The vorticity at which a superconducting disc nucleates in a uniform field

The linearized Ginzburg–Landau operator H = (−i∇ − A)² + 4r² acts on the continuum disc r < 1, with ∂ψ/∂r = −2ψ at r = 1. The field is B = 8, plus a line of 0.5 flux quanta at the centre, where ψ vanishes, so A_φ = 0.5/r + 4r. Which angular factor e^(imφ) has the lowest level E, and what is E?

Bounds are rounded outwards (lower ones down, upper ones up). Gaps come from the printed numbers.

The enclosed flux is Φ = 0.5 + 4r² quanta, and sector m has the potential (m − Φ)²/r² + 4r². Since 0.5 ≤ Φ ≤ 4.5, any m < 0 or m > 5 has a higher potential everywhere than the nearer of those two, and can't be lowest. Put x = r² and write the radial function as r^|m − 0.5| f(x). For f > 0 obeying the boundary conditions, a sector's lowest level lies within the range of Hf/f (Barta). When its numerator and denominator are expanded in x^j(1 − x)^(n − j), with n the larger degree, Hf/f is a weighted mean of the ratios of their coefficients. Numerical solutions suggest separating the sectors at 9.2.

m = 1: Hf = −4x f″ − 6f′ − (4 − 20x)f, with f′(1) = −(5/4)f(1).
  f = 51 − 108x + 116x² − 75x³ + 29x⁴ − 5x⁵, f′ = −108 + 232x − 225x² + 116x³ − 25x⁴,
  Hf/f = (444 − 868x + 526x² + 532x³ − 1066x⁴ + 600x⁵ − 100x⁶)/(51 − 108x + 116x² − 75x³ + 29x⁴ − 5x⁵).
The ratios are 444/51 ≈ 8.71, 1796/198 ≈ 9.07, 2846/341 ≈ 8.35, 2836/329 ≈ 8.62, 1666/185 ≈ 9.01, 492/58 ≈ 8.48, 68/8 ≈ 8.50, all below 9.2.

m = 0: Hf = −4x f″ − 6f′ + (4 + 20x)f, with f′(1) = −(5/4)f(1).
  f = 12 − 11x + 3x², f′ = −11 + 6x,
  Hf/f = (114 + 136x − 208x² + 60x³)/(12 − 11x + 3x²).
The ratios are 114/12 ≈ 9.50, 478/25 ≈ 19.12, 406/17 ≈ 23.88, 102/4 ≈ 25.50, all above 9.2.

m = 2: Hf = −4x f″ − 10f′ − (12 − 20x)f, with f′(1) = −(7/4)f(1).
  f = 60 − 129x + 141x² − 99x³ + 47x⁴ − 14x⁵ + 2x⁶, f′ = −129 + 282x − 297x² + 188x³ − 70x⁴ + 12x⁵,
  Hf/f = (570 − 1200x + 1074x² − 128x³ − 724x⁴ + 748x⁵ − 304x⁶ + 40x⁷)/(60 − 129x + 141x² − 99x³ + 47x⁴ − 14x⁵ + 2x⁶).
The ratios are 570/60 ≈ 9.50, 2790/291 ≈ 9.59, 5844/627 ≈ 9.32, 7192/771 ≈ 9.33, 5454/581 ≈ 9.39, 2518/268 ≈ 9.40, 668/70 ≈ 9.54, 76/8 ≈ 9.50, all above 9.2.

m = 3: Hf = −4x f″ − 14f′ − (20 − 20x)f, with f′(1) = −(9/4)f(1).
  f = 37 − 78x + 73x² − 35x³ + 7x⁴, f′ = −78 + 146x − 105x² + 28x³,
  Hf/f = (352 − 328x − 710x² + 1432x³ − 840x⁴ + 140x⁵)/(37 − 78x + 73x² − 35x³ + 7x⁴).
The ratios are 352/37 ≈ 9.51, 1432/107 ≈ 13.38, 1498/131 ≈ 11.44, 854/86 ≈ 9.93, 342/29 ≈ 11.79, 46/4 ≈ 11.50, all above 9.2.

m = 4: Hf = −4x f″ − 18f′ − (28 − 20x)f, with f′(1) = −(11/4)f(1).
  f = 46 − 100x + 94x² − 45x³ + 9x⁴, f′ = −100 + 188x − 135x² + 36x³,
  Hf/f = (512 − 416x − 1122x² + 2060x³ − 1152x⁴ + 180x⁵)/(46 − 100x + 94x² − 45x³ + 9x⁴).
The ratios are 512/46 ≈ 11.13, 2144/130 ≈ 16.49, 2334/154 ≈ 15.16, 1318/97 ≈ 13.59, 498/31 ≈ 16.06, 62/4 ≈ 15.50, all above 9.2.

m = 5: Hf = −4x f″ − 22f′ − (36 − 20x)f, with f′(1) = −(13/4)f(1).
  f = 55 − 119x + 107x² − 48x³ + 9x⁴, f′ = −119 + 214x − 144x² + 36x³,
  Hf/f = (638 − 180x − 1912x² + 2644x³ − 1284x⁴ + 180x⁵)/(55 − 119x + 107x² − 48x³ + 9x⁴).
The ratios are 638/55 ≈ 11.60, 3010/156 ≈ 19.29, 3748/181 ≈ 20.71, 2208/109 ≈ 20.26, 738/33 ≈ 22.36, 86/4 ≈ 21.50, all above 9.2.

So the ground state has m = 1. Polynomials fitted to flatten Hf/f about the numerical energies, checked exactly, for it and for m = 2, which lies about 0.707 higher:
degree | E ≥ | E ≤ | m = 2 level ≥ | ≤ | E's gap/splitting | seconds
3 | 6.7 | 9.8 | 6.9 | 10.9 | 4.4 | 0.007
4 | 8.40 | 8.94 | 9.07 | 9.72 | 0.76 | 0.009
6 | 8.7238 | 8.7316 | 9.4301 | 9.4397 | 0.011 | 0.02
8 | 8.727833 | 8.727891 | 9.434893 | 9.434960 | 8.2e-5 | 0.02
11 | 8.727861958 | 8.727861972 | 9.434926656 | 9.434926672 | 2.0e-8 | 0.04

The candidate sectors' lowest levels are about 16.728 (m = 0), 8.728 (m = 1), 9.435 (m = 2), 11.354 (m = 3), 14.957 (m = 4) and 20.456 (m = 5).

The lowest sector as B is scaled, with the flux line fixed:
factor | m | lower | upper
0.3 | 1 | 5.9551 | 5.9552
0.55 | 1 | 6.3744 | 6.3745
0.85 | 1 | 7.7648 | 7.7649
1 | 1 | 8.7278 | 8.7279
1.1 | 1 | 9.4379 | 9.4380